Is there a gap in a four-state chain with the moves 02 ↔ 11 and 22 ↔ 31?

Each site of an infinite chain has the states |0⟩, |1⟩, |2⟩, |3⟩, and H = Σhᵢ, where hᵢ acts on 2 consecutive sites as P₁ + P₂, with orthogonal projectors on
P₁: 3|02⟩ − |11⟩
P₂: |22⟩ − |31⟩
Bound Δ, the infimum of the positive spectrum over all finite defects and domain walls between zero-energy states.

All bounds are rounded outwards (lower ones down, upper ones up). The percentage width comes from the printed bounds, as does the percentage after “at least”, which is rounded down.

The moves conserve the count N(1) + 2N(2) + 3N(3). Up to period 3, the repeating patterns on which no term acts are 0, 3, 01, 03, 12, 23, 001, 003, 012, 013, 032, 033, 132 and 233.

Upper bounds. H maps a finite defect in such patterns only to other shapes and positions of it, and any positive level among these is at least Δ (z is the Bloch phase per step, tried at ±1). A search of thousands of defects for low levels gave these examples:
- …000 2 000… and …000 11 000… form a closed class, which stays in place. On it 10H = [[9,−3], [−3,1]]. Here there is 1 zero mode, and the next level is 1.
- …000 21 000…, …000 111 000… and …000 102 000… form a closed class, which stays in place. On it 10H = [[9,−3,0], [−3,2,−3], [0,−3,9]]. Here there is 1 zero mode, and the next level is 9/10.
- …0303 1 1212… and …3030 2 2121… form a closed class, which travels in steps of 2. On it 10H = [[6,−5−3z⁻¹], [−5−3z,14]]. At z = 1 the lowest level is (5 − 2√5)/5 ≤ 0.105573.

On 3 sites, h₁+h₂ splits the strings on which it acts into connected classes:
002 011 (and 7 more with this spectrum): [[9,−3], [−3,1]]/10, eigenvalues 0, 1
021 102 111: [[9,0,−3], [0,9,−3], [−3,−3,2]]/10, eigenvalues 0, 9/10, 11/10
022 031 112: [[14,−5,−3], [−5,5,0], [−3,0,1]]/10, characteristic polynomial x(20x² − 40x + 11), eigenvalues 0, (10 − 3√5)/10, (10 + 3√5)/10
221 302 311: [[5,0,−5], [0,9,−3], [−5,−3,6]]/10, characteristic polynomial x(20x² − 40x + 19), eigenvalues 0, (10 − √5)/10, (10 + √5)/10
222 231 312: [[2,−1,−1], [−1,1,0], [−1,0,1]]/2, eigenvalues 0, 1/2, 3/2

A short certificate, checked exactly, is M = 0.19{h₁,h₂} + 0.81{h₂,h₃} + {h₁,h₃} + ΣᵢΣ_P aᵢ(P) Pᵢ ≥ 0, where h = ΣP:
projector | a₁, a₂, a₃ | 1 − Σa
P₁ | 0.1, 0.6, 0.21 | 0.09
P₂ | 0.06, 0.32, 0.53 | 0.09
The anticommutators have total weight 1 at each distance up to 2, as in H², and farther terms commute and have products ≥ 0. So the translates of M add up to at most H² − 0.09H, and Δ ≥ 0.09.

Lower bounds. Let εₘ be the least nonzero level of m consecutive terms with open ends. Terms more than 1 apart commute, so their products are ≥ 0, and ‖h‖ ≤ 1. Squaring the block and adding its translates, as Knabe did, then gives Δ ≥ (mεₘ − 1)/(m − 1), which no length below makes positive. Gosset and Mozgunov's weights j(m + 1 − j) on the terms give (35/32)(ε₅ − 1/7) at m = 5. More flexibly, a semidefinite program makes Σᵢⱼhᵢhⱼ/(m − |i − j|) − γΣhᵢ/m + Y⊗1 − 1⊗Y ≥ 0 on the block, where Y acts on the excited states of m − 1 terms, within each class of strings that they connect. Over all translates Y cancels and only distant products are missing, so H² ≥ γH and Δ ≥ γ.
m | largest matrix | εₘ ≥ | in the class of | Gosset–Mozgunov | unknowns in Y | γ | seconds
2 | 3 | 0.3291 | 022 | none | 2 | none | 0.03
3 | 5 | 0.2928 | 0221 | none | 20 | 0.105572 | 0.2
4 | 8 | 0.2081 | 02212 | 0.00964 | – | not run | 0.06
5 | 13 | 0.1937 | 022121 | 0.0556 | – | not run | 0.2

What mattered at m = 3. Each version of that inequality is limited by a worst block state (uncertified), whose products at distance 0, 1, … add up to about the best γ, in units of its energy. With Y = 0 it has 25, 50, 25% of its energy on successive terms (averaged over degenerate states), whereas Y forces equal shares.
version | % of its energy in the leading parts of h | products by distance | γ
Y = 0 | P₁: 50, P₂: 50 | 1.000, −1.061, ≈0 | none
no products beyond distance 1 | P₂: 100 | 1.000, −1.000 | none
full | P₁: 50, P₂: 50 | 1.000, −0.894, ≈0 | 0.105572

So 0.105572 ≤ Δ ≤ 0.105573, a width of under 0.001% of the upper bound. The level ε₅ exceeds Δ by at least 83%.